Free energy of a spin-1/2 Heisenberg cluster on a sawtooth ring of 6 triangles

Quantum spins a, b, c, d, e, f, g, h, i, j, k, l of size 1/2 have H = ΣJ S·S′ = a·b + a·l + b·c + c·d + d·e + e·f + f·g + g·h + h·i + i·j + j·k + k·l + 2 (a·c + a·k + c·e + e·g + g·i + i·k). With ħ and Boltzmann's constant 1, bound F = −T ln Z at T = 1.

Bounds are rounded outwards (lower ones down, upper ones up), and the gaps between them come from the printed numbers.

There are 2¹² = 4096 states. With X = S(S + 1) = 3/4, the means mₙ of Hⁿ over them are m₁ = 0, m₂ = ΣJ²XX′/3 = (12×(3/4)² + 6×4×(3/4)²)/3 = 27/4 and, with six triangles, abc, akl, cde, efg, ghi and ijk, m₃ = (2/3)ΣΠ(JX) − ΣJ³XX′/6 = (2/3)(6×27/32) − (135/4)/6 = −9/4. Exact integer traces give the next ones as 3537/32, −3195/32, 20097/8, −479745/128.

Adding angular momenta, b·(a + c) ≥ −1, 2 c·(a + e) ≥ −2, 2 k·(a + i) ≥ −2, l·(a + k) ≥ −1, d·(c + e) ≥ −1, f·(e + g) ≥ −1, 2 g·(e + i) ≥ −2, h·(g + i) ≥ −1 and j·(i + k) ≥ −1, so H ≥ −12. Parallel spins give the ceiling 6.

Z/4096 is the mean over the spectrum of φ(x) = exp(−x), whose derivatives alternate in sign. A Gauss, Radau or Lobatto rule replaces the spectrum by a few weighted nodes with the same first K moments. It fixes none, one or both of those two ends as nodes, and the others are the roots of an orthogonal polynomial. By Hermite's remainder it overestimates Z if it has a node at −12, and otherwise underestimates it.
K = 2: Radau gives (3/67) φ(−12) + (64/67) φ(9/16) ≈ 7288 + 1, so F ≥ −17.212.
   Radau gives (16/19) φ(−9/8) + (3/19) φ(6) ≈ 2.594 + 0.0004, so F ≤ −9.271.
K = 3: Lobatto gives (125/7944) φ(−12) + 0.8680 φ(−17/29) + (533/4584) φ(6) ≈ 2561 + 2 + 0.0003, so F ≥ −16.167.
   Gauss, from the roots of 12x² + 4x − 81, gives 0.4680 φ((−1 − 2√61)/6) + 0.5320 φ((−1 + 2√61)/6) ≈ 7.469 + 0.047, so F ≤ −10.334.
K = 4: Radau, from the roots of 4264x² − 2232x − 26727, gives 0.003347 φ(−12) + 0.5422 φ(−2.256) + 0.4545 φ(2.779) ≈ 544.7 + 5.2 + 0.03, so F ≥ −14.628.
   Radau, from the roots of 200x² + 432x − 939, gives 0.321624 φ(−3.50103) + 0.6320 φ(1.341) + (137/2951) φ(6) ≈ 10.662 + 0.165 + 0.0001, so F ≤ −10.699.
K = 5: Lobatto, from the roots of 60472x² + 82048x − 312389, gives 0.0011771 φ(−12) + 0.38714 φ(−3.050) + 0.57474 φ(1.694) + 0.036944 φ(6) ≈ 191.6 + 8.2 + 0.1 + 9×10⁻⁵, so F ≥ −13.616.
   Gauss, from the roots of 1096x³ + 816x² − 17675x − 3042, gives 0.182073 φ(−4.32494) + 0.5815 φ(−0.1711) + 0.2364 φ(3.751) ≈ 13.758 + 0.690 + 0.006, so F ≤ −10.988.
K = 6: Radau, from the roots of x³ − 0.21531x² − 15.624x + 3.2408, gives 0.0002950 φ(−12) + 0.2286 φ(−3.949) + 0.5720 φ(0.2074) + 0.1991 φ(3.957) ≈ 48.01 + 11.86 + 0.46 + 0.004, so F ≥ −12.418.
   Radau, from the roots of x³ + 2.9914x² − 11.274x − 13.325, gives 0.12406 φ(−4.7694) + 0.5035 φ(−1.004) + 0.3534 φ(2.782) + 0.01902 φ(6) ≈ 14.620 + 1.374 + 0.022 + 5×10⁻⁵, so F ≤ −11.091.

Twenty traces took 36 s. Gaps are relative to −T ln 4096 − F, which is 2.85 at the last row's midpoint, and some odd K are skipped.
K | F ≥ | F ≤ | gap
6 | −12.418 | −11.091 | 47%
7 | −11.721 | −11.144 | 20%
8 | −11.321 | −11.161 | 5.6%
9 | −11.208 | −11.166 | 1.5%
10 | −11.1773 | −11.1684 | 0.31%
12 | −11.16936 | −11.16896 | 0.014%
14 | −11.169008 | −11.168994 | 0.00049%
15 | −11.1689971 | −11.1689951 | 7.0×10⁻⁵%
For the lower bound at K = 6, the bond-by-bond floor −18 gives −15.634, and the floor −6.08 from a certified diagonalization gives −11.237.

The susceptibility has χT = tr M²e^(−H/T)/Z, with M = ΣSᶻ. The same rules bound that trace, on the spectrum weighted by M², and it is divided by the opposite bound on Z. The mean of M² over all states is ΣX/3 = 3, that of M²H is (2/9)ΣJXX′ = 3, and higher powers of H give 93/4, 795/16, 13233/32, 69987/64. With K = 12:
T | F ≥ | F ≤ | χT ≥ | χT ≤
4 | −34.121 | −34.120 | 2.352 | 2.353
2 | −18.278 | −18.277 | 1.916 | 1.917
1 | −11.170 | −11.168 | 1.497 | 1.499
1/2 | −8.59 | −8.24 | 0.64 | 3.67
1/4 | −10.13 | −6.99 | 4×10⁻⁶ | no useful bound